Ground-state bootstrap of three planar rotors with ferromagnetic coupling

The angles φⱼ have period 2π, and nⱼ = −i ∂/∂φⱼ has no cut-off. H = 0.5n₁² + n₂² + n₃² + V, with
  V = −4 cos φ₃ − 0.5 cos(φ₁ − φ₃) − 0.5 cos(φ₁ − φ₂).
Bound the ground energy E₀ on both sides.

Bounds are rounded outwards (lower ones down, upper ones up). Gaps and growth factors come from the printed numbers.

The ground state is invariant under (φ₁, φ₂, φ₃) → (−φ₁, −φ₂, −φ₃). For an angle θ, write i[H, θ] = 2κm with [θ, m] = i, and V′ = i[m, V]. The stationarity of m sin tθ is the recursion 2κt⟨m cos tθ m⟩ = ⟨V′ sin tθ⟩ − ½κt³⟨cos tθ⟩. For instance, at t = 1:
  θ = φ₁ − φ₃: κ = 1.5, m = (n₁ − 2n₃)/3, V′ = (−16 sin φ₃ + 3 sin(φ₁ − φ₃) + sin(φ₁ − φ₂))/6
    ⟨m cos θ m⟩ = (3 + 16⟨cos φ₁⟩ − 9⟨cos(φ₁ − φ₃)⟩ + ⟨cos(φ₂ − φ₃)⟩ − 16⟨cos(φ₁ − 2φ₃)⟩ − 3⟨cos(2φ₁ − 2φ₃)⟩ − ⟨cos(2φ₁ − φ₂ − φ₃)⟩)/36
  θ = φ₁ − φ₂: κ = 1.5, m = (n₁ − 2n₂)/3, V′ = (sin(φ₁ − φ₃) + 3 sin(φ₁ − φ₂))/6
    ⟨m cos θ m⟩ = (3 − 9⟨cos(φ₁ − φ₂)⟩ + ⟨cos(φ₂ − φ₃)⟩ − ⟨cos(2φ₁ − φ₂ − φ₃)⟩ − 3⟨cos(2φ₁ − 2φ₂)⟩)/36
  θ = φ₃: κ = 1, m = n₃, V′ = 4 sin φ₃ − 0.5 sin(φ₁ − φ₃)
    ⟨m cos θ m⟩ = 1 + 0.125⟨cos φ₁⟩ − 0.25⟨cos φ₃⟩ − ⟨cos 2φ₃⟩ − 0.125⟨cos(φ₁ − 2φ₃)⟩

For a real periodic F, H is the local energy ε = (H exp F)/exp F plus a positive form in the operators ∂ⱼ − ∂ⱼF. Take
  F = 1.2 cos φ₃ + 0.1 cos(φ₁ − φ₃) + 0.3 cos(φ₁ − φ₂)
  ∂₁F = −0.1 sin(φ₁ − φ₃) − 0.3 sin(φ₁ − φ₂)
  ∂₂F = 0.3 sin(φ₁ − φ₂)
  ∂₃F = −1.2 sin φ₃ + 0.1 sin(φ₁ − φ₃)
  ε = −0.795 − 0.12 cos φ₁ − 2.8 cos φ₃ − 0.35 cos(φ₁ − φ₃) − 0.05 cos(φ₁ − φ₂) − 0.015 cos(φ₂ − φ₃) + 0.72 cos 2φ₃ + 0.12 cos(φ₁ − 2φ₃) + 0.0075 cos(2φ₁ − 2φ₃) + 0.015 cos(2φ₁ − φ₂ − φ₃) + 0.0675 cos(2φ₁ − 2φ₂)
A sum of squares proves ε ≥ −3.32, so E₀ ≥ −3.32. With more harmonics,
  F = 0.29 cos φ₁ + 1.65 cos φ₃ + 0.14 cos(φ₁ − φ₃) + 0.25 cos(φ₁ − φ₂) − 0.08 cos 2φ₃ − 0.01 cos(φ₁ − 2φ₃)
  ε = −1.456875 − 0.0892 cos φ₁ − 0.03625 cos φ₂ − 2.1028 cos φ₃ + 0.021025 cos 2φ₁ + 0.0224 cos(φ₁ + φ₃) − 0.257 cos(φ₁ − φ₃) − 0.125 cos(φ₁ − φ₂) − 0.0175 cos(φ₂ − φ₃) + 1.0427 cos 2φ₃ + 0.0203 cos(2φ₁ − φ₃) + 0.03625 cos(2φ₁ − φ₂) + 0.186 cos(φ₁ − 2φ₃) + 0.00125 cos(φ₂ − 2φ₃) − 0.264 cos 3φ₃ + 0.01325 cos(2φ₁ − 2φ₃) + 0.0175 cos(2φ₁ − φ₂ − φ₃) + 0.046875 cos(2φ₁ − 2φ₂) − 0.0554 cos(φ₁ − 3φ₃) + 0.0128 cos 4φ₃ − 0.0035 cos(2φ₁ − 3φ₃) − 0.00125 cos(2φ₁ − φ₂ − 2φ₃) + 0.0032 cos(φ₁ − 4φ₃) + 0.000225 cos(2φ₁ − 4φ₃)
Now ε ≥ −3.11, so E₀ ≥ −3.11.

At level L, an operator O combines products of up to L of V's exponentials, and of up to L − 1 with one nⱼ. Every state has ⟨O†O⟩ ≥ 0, and the ground state is stationary and has ⟨O†[H, O]⟩ ≥ 0 too. The least and greatest ⟨H⟩ that they allow bound E₀, by exactly checked semidefinite duals. The gap is from the lower bound to the best trial energy, relative to the zero-point energy, E₀ − min V ≈ 2.12.

L | operators | lower, from ⟨O†O⟩ alone | lower | upper | gap | seconds
1 | 10 | −3.13 | −3.05 | none | 0.078 | 0.08
2 | 46 | −2.904 | −2.8917 | −1.35 | 0.0037 | 2

Trial states give E₀ ≤ −2.833 (a product state) and E₀ ≤ −2.8838 (all |nⱼ| ≤ 9). With constraints left out at level 2:

restriction | lower | distance from the best trial energy grows by
only multiples of one term's angle | −2.898 | ×1.8
⟨O†[H, O]⟩ ≥ 0 only at level 1, stationarity kept | −2.902 | ×2.3
no product of two exponentials | −2.913 | ×3.7
no new operator uses φ₁ − φ₃ | −2.930 | ×5.8
no new operator uses φ₁ − φ₂ | −2.911 | ×3.4

The constraints bound other means too. The last two columns are uncertified.

mean of | certified at level 2, with ⟨H⟩ ≤ the trial energy | an optimum of ⟨O†O⟩ ≥ 0 at level 1 | product state
cos(φ₁ − φ₂) | [0.291, 0.384] | 0.45 | 0.19
cos(φ₁ − φ₃) | [0.471, 0.561] | 0.59 | 0.53
cos φ₃ | [0.8231, 0.8286] | 0.83 | 0.83
n₁² | [0.202, 0.291] | 0.19 | 0.26
n₁n₂ | [−0.064, −0.031] | −0.036 | 0 within 10⁻⁴
n₃² | [0.654, 0.671] | 0.54 | 0.67

The harmonic approximation min V + ½Σω, with min V ≈ −5 and ω ≈ 0.51, 1.29, 3.01, gives −2.595, which is provably too high.